The first electron miniband of a CdZnSe/ZnSe superlattice with six layers in 16.1 nm

At zero in-plane momentum, an electron's envelope u(z) has H = −(d/dz) p (d/dz) + V, with p = (38.1/m) meV nm² for a relative mass m. These model layers repeat without end:

layer | material | d (nm) | V (meV) | m
1 | ZnSe | 1 | 250 | 0.16
2 | Cd0.3Zn0.7Se | 3.5 | 0 | 0.14
3 | ZnSe | 0.8 | 250 | 0.16
4 | Cd0.3Zn0.7Se | 6 | 0 | 0.14
5 | ZnSe | 0.8 | 250 | 0.16
6 | Cd0.3Zn0.7Se | 4 | 0 | 0.14

Enclose miniband 1 for all Bloch vectors, in meV.

All bounds are rounded outwards (lower ones down, upper ones up). Widths, gaps and percentages come from the printed bounds.

A free (Neumann) cut lets u jump, so it can only lower the levels. A hard (Dirichlet) one forces u = 0, and can only raise them. Neither leaves any dependence on the Bloch vector. Cutting all six interfaces leaves boxes with levels V + p(jπ/d)², from j = 0 if free and j = 1 if hard. Here p ≈ 238.1, 272, 238.1, 272, 238.1, 272 and pπ²/d² ≈ 2350, 219, 3672, 74.6, 3672, 168. Rounded outwards, the free levels start 0, 0 and the hard ones 75, 168.

Cutting through the middles of layers 1, 3 and 5 leaves three wells.

between layers | lowest free levels ≥ | lowest hard levels ≤
1 and 3 | 42.0 | 135.3
3 and 5 | 21.6, 107.3 | 57.0, 228.2
5 and 1 | 36.6 | 109.4

Sorted, these put miniband 1 in [21.6, 57.0] and miniband 2 above 36.6, which doesn't separate them.

Each level is certified by a count. A layer's solution with end values u and w gives ⟨H − E⟩ = a(u² + w²) − 2buw, where q = √(|E − V|/p), a = pq cot qd and b = pq/sin qd (hyperbolic if E < V). Adding these forms gives an exact Schur complement, a cyclic matrix in which neighbouring interfaces couple by −b (the last by +b if u is antiperiodic). So the levels below E number Σ ⌊qd/π⌋, over layers with E > V, plus that matrix's negative pivots (Wittrick–Williams).

By Floquet theory the bottom of miniband 1 is the first periodic level. At E = 28.4, with p and q unrounded in the later columns:

layer | E − V | q | qd | a | b
1 | −221.6 | 0.9647 | 0.965 | 307.781 | 204.842
2 | 28.4 | 0.3230 | 1.131 | 41.404 | 97.176
3 | −221.6 | 0.9647 | 0.772 | 354.529 | 270.041
4 | 28.4 | 0.3230 | 1.938 | −33.842 | 94.203
5 | −221.6 | 0.9647 | 0.772 | 354.529 | 270.041
6 | 28.4 | 0.3230 | 1.292 | 25.149 | 91.440

From the interface before layer 1, the diagonal is 332.930, 349.185, 395.933, 320.687, 320.687, 379.678 and the corner entry −91.440. These rounded entries have pivots 333, 223, 354, 114, 243, 0.56, of the same signs as the exact ones, so the count is 0 + 0 = 0 and the bottom is above 28.4.

The top of miniband 1 is the first antiperiodic level. At E = 31.8:

layer | E − V | q | qd | a | b
1 | −218.2 | 0.9572 | 0.957 | 306.77 | 205.30
2 | 31.8 | 0.3418 | 1.196 | 36.55 | 99.95
3 | −218.2 | 0.9572 | 0.766 | 353.69 | 270.44
4 | 31.8 | 0.3418 | 2.051 | −48.46 | 104.89
5 | −218.2 | 0.9572 | 0.766 | 353.69 | 270.44
6 | 31.8 | 0.3418 | 1.367 | 19.19 | 94.99

From the interface before layer 1, the diagonal is 325.96, 343.32, 390.24, 305.23, 305.23, 372.88 and the corner entry 94.99. These rounded entries have pivots 326, 214, 344, 92.3, 186, −2.8, of the same signs as the exact ones, so the count is 0 + 1 = 1 and the top is below 31.8.

Bisecting on the same count gives the levels for each choice of cut:

cut at | bottom ≥ | top ≤ | excess over the last row's width | time
every interface | 0 | 75 | 2173% | –
every barrier | 21.6 | 57.0 | 973% | 0.3 s
middle of layer 1 only | 28.40 | 31.72 | 0.61% | 0.1 s on average
middle of layer 2 only | 27.67 | 32.86 | 57% | –
middle of layer 3 only | 25.6 | 37.8 | 270% | –
middle of layer 4 only | 28.3 | 49.5 | 542% | –
middle of layer 5 only | 25.9 | 39.0 | 297% | –
middle of layer 6 only | 27.50 | 33.26 | 75% | –
no cut | 28.42 | 31.72 | – | 82 ms

The free cut in layer 3 loses about 2.8 at the bottom. Adding γu² just after it and subtracting γu² just before it changes nothing in the uncut crystal, but makes the bound 27.51 at γ = 30, 28.42 at γ = 60 and 11.18 at γ = 120 meV nm. These γ are chosen from the uncut crystal's edge state, as about half, once and twice its p(du/dz)/u ≈ 59.9 there.

With no cut, the bottom is also at most 28.43 and the top at least 31.71, so the width lies in [3.28, 3.30]. Miniband 2 starts in [49.60, 49.61], so the gap above lies in [17.88, 17.90].